The third gap of the optical superlattice −3 cos 2x − 6 cos 4x

An atom on the infinite line has H = −d²/dx² + V with V = −3 cos 2x − 6 cos 4x, of period π, in recoil units. Bound the gap between bands 3 and 4.

Bounds are rounded outwards (lower ones down, upper ones up). Percentages, and bounds on the gap for this V, come from the printed numbers.

V is even, so by Floquet theory gap n lies between the levels aₙ and bₙ that grow out of cos nx and sin nx. Here they are a₃ and b₃, of antiperiod π. Adding the amplitudes gives V ≥ v = −9.

a₃ is the second level among cos x, cos 3x, cos 5x, …, where
V cos x = −1.5 cos x − 4.5 cos 3x − 3 cos 5x
V cos 3x = −4.5 cos x − 1.5 cos 5x − 3 cos 7x
V cos 5x = −3 cos x − 1.5 cos 3x − 1.5 cos 7x − 3 cos 9x
V cos 7x = −3 cos 3x − 1.5 cos 5x − 1.5 cos 9x − 3 cos 11x
Twice the mean of f(H − E)g, for f and g up to cos 7x, is the matrix

  [−0.5 − E, −4.5, −3, 0]
  [−4.5, 9 − E, −1.5, −3]
  [−3, −1.5, 25 − E, −1.5]
  [0, −3, −1.5, 49 − E]

At E = 10.583 its pivots in Gaussian elimination (exact in sign) are −11.1, 0.244, 14.9 and −0.103. As two are negative, min–max gives a₃ < 10.583. On the omitted waves H − E ≥ q² + v − E, where q ≥ 9 is the wave number. So the Schur complement is at least the matrix minus Σ uuᵀ/(q² + v − E), with u each wave's column of couplings. For the lower bound take E = 10.581:

omitted | u | denominator
cos 9x | (0, 0, −3, −1.5) | 81 − 9 − 10.581 = 61.419
cos 11x | (0, 0, 0, −3) | 121 − 9 − 10.581 = 101.419

The entries that change are
(3, 3): 14.419 − 9/61.419 ≈ 14.2725
(3, 4): −1.5 − 4.5/61.419 ≈ −1.5733
(4, 4): 38.419 − 2.25/61.419 − 9/101.419 ≈ 38.2936

The pivots become −11.1, 0.246, 14.8 and 0.0804. As only one is negative, a₃ ≥ 10.581.

b₃ is the second level among sin x, sin 3x, sin 5x, …, where
V sin x = 1.5 sin x + 1.5 sin 3x − 3 sin 5x
V sin 3x = 1.5 sin x − 1.5 sin 5x − 3 sin 7x
V sin 5x = −3 sin x − 1.5 sin 3x − 1.5 sin 7x − 3 sin 9x
V sin 7x = −3 sin 3x − 1.5 sin 5x − 1.5 sin 9x − 3 sin 11x
Up to sin 7x the matrix is

  [2.5 − E, 1.5, −3, 0]
  [1.5, 9 − E, −1.5, −3]
  [−3, −1.5, 25 − E, −1.5]
  [0, −3, −1.5, 49 − E]

At E = 8.825 its pivots are −6.33, 0.531, 8.38 and −0.165. As two are negative, b₃ < 8.825. For the lower bound take E = 8.819:

omitted | u | denominator
sin 9x | (0, 0, −3, −1.5) | 81 − 9 − 8.819 = 63.181
sin 11x | (0, 0, 0, −3) | 121 − 9 − 8.819 = 103.181

The entries that change are
(3, 3): 16.181 − 9/63.181 ≈ 16.03855
(3, 4): −1.5 − 4.5/63.181 ≈ −1.57122
(4, 4): 40.181 − 2.25/63.181 − 9/103.181 ≈ 40.05816

The pivots become −6.32, 0.537, 8.35 and 0.0719. As only one is negative, b₃ ≥ 8.819.

So 1.756 ≤ a₃ − b₃ ≤ 1.764. With other numbers of waves in each sector:

waves | b₃ | a₃ | uncertainty/gap | time
2 | [8.52, 9.33] | [10.52, 10.80] | 62% | 4 ms
3 | [8.75, 9.07] | [10.52, 10.79] | 33% | 12 ms
4 | [8.8194, 8.8241] | [10.5814, 10.5825] | 0.33% | 3 ms
5 | [8.81989, 8.82048] | [10.58148, 10.58198] | 0.062% | 3 ms
6 | [8.8199410, 8.8199453] | [10.58152421, 10.58152521] | 0.00030% | 3 ms

The gap therefore lies in [1.76157891, 1.76158421].

Perturbatively, a₃ − b₃ is about twice the amplitude for scattering from wave number −3 to 3. Keeping only forward steps:
−3 → −1 → 1 → 3: (−1.5)×(−1.5)×(−1.5)/(8×8) ≈ −0.05273
−3 → −1 → 3: (−1.5)×(−3)/8 ≈ 0.5625
−3 → 1 → 3: (−3)×(−1.5)/8 ≈ 0.5625
Twice their sum is about 2.14, which is 1.21 times the true value.

Changing one amplitude:

amplitude of cos 4x | a₃ − b₃
6 | [−1.69, −1.68]
0 | [−0.101, −0.100]
−3 | [0.943, 0.944]
−6 | [1.76, 1.77]
−12 | [2.79, 2.80]
−18 | [3.53, 3.54]

The change of sign proves that gap 3 closes for some amplitude between −3 and 0.